Rydberg blockade on a truncated triangular prism, at detuning Δ = 6

Among 18 atoms, the blockaded pairs are the path 1–2–…–18, 1–14, 1–15, 2–4, 3–9, 5–7, 6–18, 8–10, 11–13, 12–17, 16–18. No such pair may be doubly excited. In units of half the Rabi frequency, H = −Σ σˣᵢ − Δk on the allowed configurations, where k counts excited atoms and Δ = 6. Bound the lowest energy E₀.

Bounds, including those on Hψ/ψ, ⟨k⟩ and the cliques' levels, are rounded outwards (lower ones down, upper ones up) unless marked ≈. Widths come from the printed bounds.

Keeping the blockade only inside the cliques {1,14,15}, {2,3,4}, {5,6,7}, {8,9,10}, {11,12,13}, {16,17,18} enlarges the space, which can only lower the energy. Each clique is then a superatom whose drive grows as √size, with lowest level −(6 + √(36 + 4×3))/2 > −6.465, so E₀ ≥ −6×6.465 = −38.79.

Off-diagonal elements are ≤ 0, so E₀ ≥ min Hψ/ψ for any ψ > 0 (Barta). The N(k) configurations with k excitations leave at most F(k) atoms free to be excited. Take ψ = 2.1ᵏ. Then Hψ/ψ (last column) is lowest for an excited set that leaves the most free:
k | N | such a set | its free atoms | F | −k/2.1 − 6k − 2.1F ≥
0 | 1 | {} | {1…18} | 18 | −37.8
1 | 18 | {1} | {3…13,16,17,18} | 14 | −35.88
2 | 126 | {1,3} | {5,6,7,8,10,11,12,13,16,17,18} | 11 | −36.06
3 | 432 | {3,5,8} | {1,11…18} | 9 | −38.33
4 | 747 | {1,3,5,8} | {11,12,13,16,17,18} | 6 | −38.51
5 | 594 | {1,3,5,8,11} | {16,17,18} | 3 | −38.69
6 | 158 | {1,3,5,8,11,16} | {} | 0 | −38.86
So this ψ gives E₀ ≥ −38.86. From above, ψ = 3.6ᵏ weights the rows by N×12.96ᵏ, mostly k = 4 (2.1%), k = 5 (22.0%) and k = 6 (75.8%). The unrounded weights give ⟨k⟩ ≥ 5.7345, so E₀ ≤ −(6 + 2/3.6)⟨k⟩ ≤ −37.59.

Now let ψ be any function of k. Barta gives E₀ ≥ −38.79 if every ratio r(k) = ψ(k+1)/ψ(k) has F(k)r(k) ≤ 38.79 − 6k − k/r(k−1). Rounding each down:
  r(0) = 38.79/18 → 2.155
  r(1) = (38.79 − 6 − 1/2.155)/14 → 2.308
  r(2) = (38.79 − 12 − 2/2.308)/11 → 2.356
  r(3) = (38.79 − 18 − 3/2.356)/9 → 2.168
  r(4) = (38.79 − 24 − 4/2.168)/6 → 2.157
  r(5) = (38.79 − 30 − 5/2.157)/3 → 2.157
and finally 38.79 − 36 − 6/2.157 ≈ 0.0084 ≥ 0. This is a tridiagonal eigenproblem with squared off-diagonals (k+1)F(k) = 18, 28, 33, 36, 30, 18. Rayleigh's upper bound replaces F(k) by its mean (k+1)N(k+1)/N(k), giving 18, 2²×126/18 ≈ 28.0, 3²×432/126 ≈ 30.9, 4²×747/432 ≈ 27.7, 5²×594/747 ≈ 19.9, 6²×158/594 ≈ 9.58.

Barta's and Rayleigh's bounds, each optimized separately, with parameters counted after symmetry and widths relative to the 1.915 that driving provably gains below −36:
  ψ(k), from the two tridiagonal eigenvalues (6 parameters): [−38.7841, −37.6059], 62%
  a factor per excited atom (2 parameters): [−38.7847, −37.5950], 62%
  × a function of k (7 parameters): [−38.7841, −37.6074], 61%
  × a factor per free atom (9 parameters, 0.1 s): [−38.0784, −37.8892], 9.9%
  × second-neighbour pair factors (10 parameters): [−38.0701, −37.8893], 9.4%
  eigenvector (all 2076 configurations): [−37.9151, −37.9150]

With 10 parameters, the ψ found by minimizing ⟨H⟩ has min Hψ/ψ ≈ −41.99, while Barta's best ψ has ⟨H⟩ ≈ −37.85.

Eigenvectors also give E₀ ≥ −36.4914 at Δ = 5.75 and −39.3443 at 6.25. By concavity in Δ, the ground state's ⟨k⟩ lies between 4(37.915 − 36.4914) = 5.6944 and 4(39.3443 − 37.915) = 5.7172. So a measurement finds one of the 158 maximum independent sets with probability ≥ ⟨k⟩ − 5 ≥ 0.6944 (numerically 0.74).